A screened interlayer exciton in a magnetic field

For layers 0.25 apart with screening length r₀ = 10, the attraction is modelled as v = ∫₀^∞ e^(−t) dt/√(r² + 0.0625 + 100t²). In excitonic units the relative motion in the continuum plane has H = −½∇² + V, with V = −v + 0.00125r² for equal masses and zero pseudomomentum in a field B = 0.1. Enclose E, the second level with angular momentum m = 0.

Bounds are rounded outwards (lower ones down, upper ones up), and coefficients so as to lower each tangent and raise the parabola. Gaps and percentages come from the printed numbers.

Near 0, v ≈ 0.3829, and far out v ≈ 1/r − (3201/32)/r³. Since V ≥ −1/r, the Coulomb level with one node, n = 3/2, gives E ≥ −1²/(2·1.5²) = −2/9. V is convex in 1/r, so it lies above its tangent at r = 4.3, 0.0126 − 0.51/r. Hence E ≥ 0.0126 − 0.51²/(2·1.5²) ≥ −0.0452. V is concave in r², so it lies below the parabola −0.1273 + 0.001886r² that touches at r = 7. Its frequency is ω = √0.003772, so E ≤ −0.1273 + 3ω ≤ 0.057.

Some values, each from the unrounded v:
r | r·v | V | tangent | parabola
0.2 | 0.0718 | −0.359 | −2.54 | −0.127
0.6 | 0.175 | −0.291 | −0.837 | −0.127
2 | 0.378 | −0.184 | −0.242 | −0.120
3 | 0.469 | −0.145 | −0.157 | −0.110
5 | 0.592 | −0.0871 | −0.0894 | −0.0802
6 | 0.636 | −0.0610 | −0.0724 | −0.0594
9 | 0.731 | 0.0200 | −0.0441 | 0.0255
20 | 0.881 | 0.456 | −0.0129 | 0.627
30 | 0.930 | 1.09 | −0.00440 | 1.57

Temple's E ≥ ⟨H⟩ − variance/(ρ − ⟨H⟩) needs a floor ρ under all but two levels of m = 0. The tangent at r = 6.4, with n = 5/2, gives 0.116 − 1.067²/(2·2.5²) ≥ 0.0249, which is below E. Counting nodes in a staircase below V gives ρ = 0.144.

Lehmann's and Ritz's bounds from (1 + αr)exp(−αr), with a geometric sequence of α chosen afresh in each row. The moments (uncertified) are Ritz's, and the variance is that of the mixture with the highest Temple bound. Gaps are relative to the last ⟨v⟩.
functions | first α | ratio | ⟨r⟩ | ⟨v⟩ | variance | lower | upper | gap/⟨v⟩ | seconds, given the α
2 | 0.39 | 1.3 | 7.12 | 0.116 | 0.0033 | 0.010 | 0.045 | 0.29 | 0.05
3 | 0.54 | 1.2 | 6.30 | 0.122 | 0.0011 | 0.0255 | 0.0343 | 0.073 | 0.1
4 | 0.6 | 1.2 | 6.35 | 0.120 | 3.3e-4 | 0.0300 | 0.0327 | 0.023 | 0.03
6 | 0.5 | 1.2 | 6.30 | 0.120 | 5.9e-5 | 0.03154 | 0.03190 | 0.0030 | 0.04
9 | 0.4 | 1.2 | 6.30 | 0.120 | 1.9e-5 | 0.031808 | 0.031848 | 3.3e-4 | 0.05
13 | 0.3 | 1.2 | 6.30 | 0.120 | 1.7e-7 | 0.0318371 | 0.0318385 | 1.2e-5 | 0.07
18 | 0.2 | 1.2 | 6.30 | 0.120 | 2.9e-8 | 0.03183813 | 0.03183836 | 1.9e-6 | 0.1

So 0.03183813 ≤ E ≤ 0.03183836. Half of the variance comes from r < 8.6 with two functions, and from r < 20 with 18. Relative to ⟨v⟩, the earlier lower bounds fall short of the best upper one by 212% (Coulomb) and 64% (tangent).

Varying r₀:
r₀ | tangent | parabola | lower | upper
3.5 | −0.1081 | 0.0257 | −0.02645 | −0.02644
7 | −0.0658 | 0.0453 | 0.01233 | 0.01234
10 | −0.0452 | 0.057 | 0.03183 | 0.03184
14 | −0.0272 | 0.0685 | 0.04925 | 0.04926
28 | 0.00499 | 0.09117 | 0.08058 | 0.08060